Consistent marginals for a spin-½ chain with XXX, ZZ and Z terms

Each site n ∈ ℤ has a spin ½, with Pauli matrices Xₙ, Yₙ, Zₙ, and

H = Σₙ [−XₙXₙ₊₁Xₙ₊₂ − ZₙZₙ₊₁ − Zₙ].

Bound the ground-state energy per site, e, by requiring a cluster's density matrix to look translation invariant.

Gaps and percentages come from the printed, rounded numbers, unless stated otherwise.

On sites 1…5, sharing each term equally among its copies gives

K = −(1/3) (X₁X₂X₃ + X₂X₃X₄ + X₃X₄X₅) − (1/4) (Z₁Z₂ + Z₂Z₃ + Z₃Z₄ + Z₄Z₅) − (1/5) (Z₁ + Z₂ + Z₃ + Z₄ + Z₅),

whose translates add up to H. The lowest of the 32 levels of K is −2.18083. So e ≥ −2.1809 (bounds are verified and rounded outwards). Averaged over translations, the true state has the same reduced density matrix (marginal) on sites 1…4 and on 2…5, and minimizing ⟨K⟩ under that condition raises the bound to −2.1108. To see what matters, each row below requires one more operator to have the same mean on all its copies in the cluster. Each was picked for its gain and simplicity, from up to 13 tried at that step.

operator | copies' means in the previous optimal density matrix | e ≥ | part of the full gain so far | lost if only this row is dropped (from unrounded values)
Zₙ | 0.92, 0.88, 0.82, 0.88, 0.92 | −2.1250 | 80% | 58%
ZₙZₙ₊₁Zₙ₊₂ | 0.898, 0.967, 0.898 | −2.1143 | 95% | 10%
XₙXₙ₊₁Xₙ₊₂ | 0.273, 0.213, 0.273 | −2.1120 | 98% | 3%

The multipliers of these conditions add terms that cancel between translates. Rounded, they give the certificate

K′ = −0.3 X₁X₂X₃ − 0.4 X₂X₃X₄ − 0.3 X₃X₄X₅ − 0.25 Z₁Z₂ − 0.25 Z₂Z₃ − 0.25 Z₃Z₄ − 0.25 Z₄Z₅ + 0.35 Z₁ − 0.55 Z₂ − 0.6 Z₃ − 0.55 Z₄ + 0.35 Z₅ − 0.15 Z₁Z₂Z₃ + 0.3 Z₂Z₃Z₄ − 0.15 Z₃Z₄Z₅.

The lowest of the 32 levels of K′ is −2.1142. So e ≥ −2.1142. The last row's −2.1120 uses the multipliers before rounding, and the full −2.1108 uses all the conditions, in separate certificates.

On sites 1…7, equal shares give −2.1475, and equal marginals on 1…6 and on 2…7 give −2.1027.

operator | copies' means in the previous optimal density matrix | e ≥ | part of the full gain so far | lost if only this row is dropped (from unrounded values)
Zₙ | 0.941, 0.908, 0.877, 0.893, 0.877, 0.908, 0.941 | −2.1201 | 61% | 28%
XₙXₙ₊₁Xₙ₊₂ | 0.33, 0.25, 0.14, 0.25, 0.33 | −2.1044 | 96% | 3%
ZₙZₙ₊₁ | 0.953, 0.954, 0.952, 0.952, 0.954, 0.953 | −2.1037 | 98% | 2%

Rounded, the multipliers of these conditions give

K″ = −0.15 X₁X₂X₃ − 0.28 X₂X₃X₄ − 0.14 X₃X₄X₅ − 0.28 X₄X₅X₆ − 0.15 X₅X₆X₇ − 0.15 Z₁Z₂ + 0.06 Z₂Z₃ − 0.405 Z₃Z₄ − 0.42 Z₄Z₅ + 0.065 Z₅Z₆ − 0.15 Z₆Z₇ + 0.135 Z₁ − 0.21 Z₂ − 0.255 Z₃ − 0.34 Z₄ − 0.255 Z₅ − 0.21 Z₆ + 0.135 Z₇.

The lowest of the 128 levels of K″ is −2.1037. So e ≥ −2.1037. The full −2.1027 uses all the conditions, in a separate certificate.

Matrix-product states of bond dimension χ give e ≤ −2.049 (χ = 2), −2.1012 (χ = 4) and −2.1014 (χ = 8 to 32). The best product state found has −2.0000, so the correlation energy is about 0.1014. The table's three lower bounds impose no condition, equal means for the terms of H, and equal marginals. The gap from the third to −2.1014 is given relative to the correlation energy.

cluster | states | no condition | terms of H | marginals | gap | time
1, 2, 3 | 8 | −2.415 | −2.415 | −2.415 | 309% | 0.4 s
1…4 | 16 | −2.228 | −2.129 | −2.125 | 23% | 0.02 s
1…5 | 32 | −2.1809 | −2.116 | −2.1108 | 9.3% | 0.03 s
1…6 | 64 | −2.161 | −2.1108 | −2.1108 | 9.3% | 0.1 s
1…7 | 128 | −2.1475 | −2.1037 | −2.1027 | 1.3% | 2 s

Hence −2.1027 ≤ e ≤ −2.1014. The lower bound comes from the marginals on sites 1…7, by a separate certificate that is not printed. On sites 1…7, operators outside H close 43% of the gap left at −2.1037.

uncertified mean | optimum on 5 spins | on 7 | trial state
XₙXₙ₊₁Xₙ₊₂ | 0.243 | 0.213 | 0.206
ZₙZₙ₊₁ | 0.946 | 0.955 | 0.957
Zₙ | 0.921 | 0.935 | 0.938
ZₙZₙ₊₁Zₙ₊₂ | 0.919 | 0.934 | 0.937

The optimum has entropy 0.24 bits on sites 1…5 but 0.38 on 1…4, a drop that no translation-invariant state can have. On 1…7 the drop is 0.089 bits.

With coefficient g on O = Zₙ, equal marginals within sites 1…6 and freshly optimized trial states with χ ≤ 16 give:

g | e ≥ | e ≤ | product state | gap | ⟨O⟩ at the optimum | in the trial state
−0.25 | −1.497 | −1.437 | −1.250 | 32% | 0.583 | 0.784
−0.5 | −1.674 | −1.645 | −1.500 | 20% | 0.798 | 0.872
−1 | −2.1108 | −2.1014 | −2.0000 | 9.3% | 0.921 | 0.938
−1.5 | −2.5821 | −2.5777 | −2.5000 | 5.7% | 0.958 | 0.964
−2 | −3.0654 | −3.0629 | −3.0000 | 4.0% | 0.974 | 0.976